The hyperfine ground state of a donor with 21 nuclei

A spin 1/2, S₁, has H = Σ A S₁·I (model values, MHz) with 1 × ³¹P (I = 1/2, A = 20), 4 × ²⁹Si (I = 1/2, A = 12), 4 × ²⁹Si (I = 1/2, A = 6) and 12 × ²⁹Si (I = 1/2, A = 2). Bound the lowest energy E₀.

Bounds are rounded outwards (lower ones down, upper ones up), term by term in the sums for δ. Errors come from the printed bounds.

E₀ is at least the sum of the minima of H's parts, and for spins a ≤ b a dot product lies between −a(b+1) and ab. Nucleus by nucleus, E₀ ≥ −20×(1/2)×(1/2 + 1) − 4×12×(1/2)×(1/2 + 1) − 4×6×(1/2)×(1/2 + 1) − 12×2×(1/2)×(1/2 + 1) = −87.

Call the groups' total spins S₂ to S₅. A star of bonds has no sign problem, so by Perron–Frobenius the ground state has each at its largest size, K = 1/2 for S₂, 4×1/2 = 2 for S₃, 4×1/2 = 2 for S₄ and 12×1/2 = 6 for S₅. Lieb–Mattis gives its total spin, S = |1/2 + 2 + 2 + 6 − 1/2| = 10. The collinear state gives E₀ ≤ −(1/2)×(20×1/2 + 12×2 + 6×2 + 2×6) = −29, and group by group E₀ ≥ −20×(1/2)×(1/2 + 1) − 12×(1/2)×(2 + 1) − 6×(1/2)×(2 + 1) − 2×(1/2)×(6 + 1) = −49.

Slice the couplings into nested layers, each with one coupling to a sum of spins S(…):
  8 S₁·S₂ ≥ −8×(1/2)×(1/2 + 1) = −6
  6 S₁·S(2,3) ≥ −6×(1/2)×(5/2 + 1) = −10.5
  4 S₁·S(2,3,4) ≥ −4×(1/2)×(9/2 + 1) = −11
  2 S₁·S(2,3,4,5) ≥ −2×(1/2)×(21/2 + 1) = −11.5
So E₀ ≥ −39.

For spin 1/2 and A > 0 the ground state has every group up and the central spin down, mixed with single flip-flops. Its energy is −ΣAK/2 − δ, where the secular equation reads δ = Σ A²K/(2ΣAK + 2δ − A). Here 2ΣAK = 116 and A²K = 20²×1/2 = 200, 12²×2 = 288, 6²×2 = 72, 2²×6 = 24. The right side falls with δ, so upper and lower bounds alternate, starting from half the largest A:
  δ ≤ 10 gives δ ≥ 200/116 + 288/124 + 72/130 + 24/134 ≥ 1.724 + 2.322 + 0.553 + 0.179 = 4.778
  δ ≥ 4.778 gives δ ≤ 200/105.556 + 288/113.556 + 72/119.556 + 24/123.556 ≤ 1.895 + 2.537 + 0.603 + 0.195 = 5.23
  δ ≤ 5.23 gives δ ≥ 200/106.46 + 288/114.46 + 72/120.46 + 24/124.46 ≥ 1.8786 + 2.5161 + 0.5977 + 0.1928 = 5.1852
  δ ≥ 5.1852 gives δ ≤ 200/106.3704 + 288/114.3704 + 72/120.3704 + 24/124.3704 ≤ 1.8803 + 2.5182 + 0.5982 + 0.193 = 5.1897
So E₀ ≥ −(116/4 + 5.1897) = −34.1897, and E₀ ≤ −34.1852.

From above, couple spins of sizes a and b to c (a ⊗ b → c), step by step. In a coupled state Sᵢ acts as gᵢS(X) (projection theorem), with g = 1 at first. Joining X to Y adds the energy G times the product S(X)·S(Y), where G = Σ A gᵢgⱼ over the bonds between them:
  Align S(2,3,4) to 9/2: g = 1/9 for spin 1/2 and 4/9 for spin 2.
  S₁ with S(2,3,4), 1/2 ⊗ 9/2 → 4: product (20 − 0.75 − 24.75)/2 = −2.75, G = 20×(1/9) + 12×(4/9) + 6×(4/9) = 92/9, energy −253/9; g scales by (0.75 − 2.75)/20 = −1/10 and 11/10.
  S(1,2,3,4) with S₅, 4 ⊗ 6 → 10: product (110 − 20 − 42)/2 = 24, G = 2×(−1/10) = −0.2, energy −4.8.
So E₀ ≤ −253/9 − 4.8 = −1481/45, with S = 10.

Diagonalizing 5 states certifies −34.1892 ≤ E₀ ≤ −34.1891 MHz. Measured from the upper end, and relative to the 5.1891 that it gains below the collinear state, the errors are 1018% for nuclei, 285% for groups, 93% for layers, 0.012% for δ's lower bound on E₀ and 25% for the coupled state. At total Sᶻ = 10, ⟨Sᶻ⟩ ≈ −0.415 for S₁, 0.468 for S₂, 1.960 for S₃, 1.991 for S₄ and 5.997 for S₅, which add up to it apart from rounding.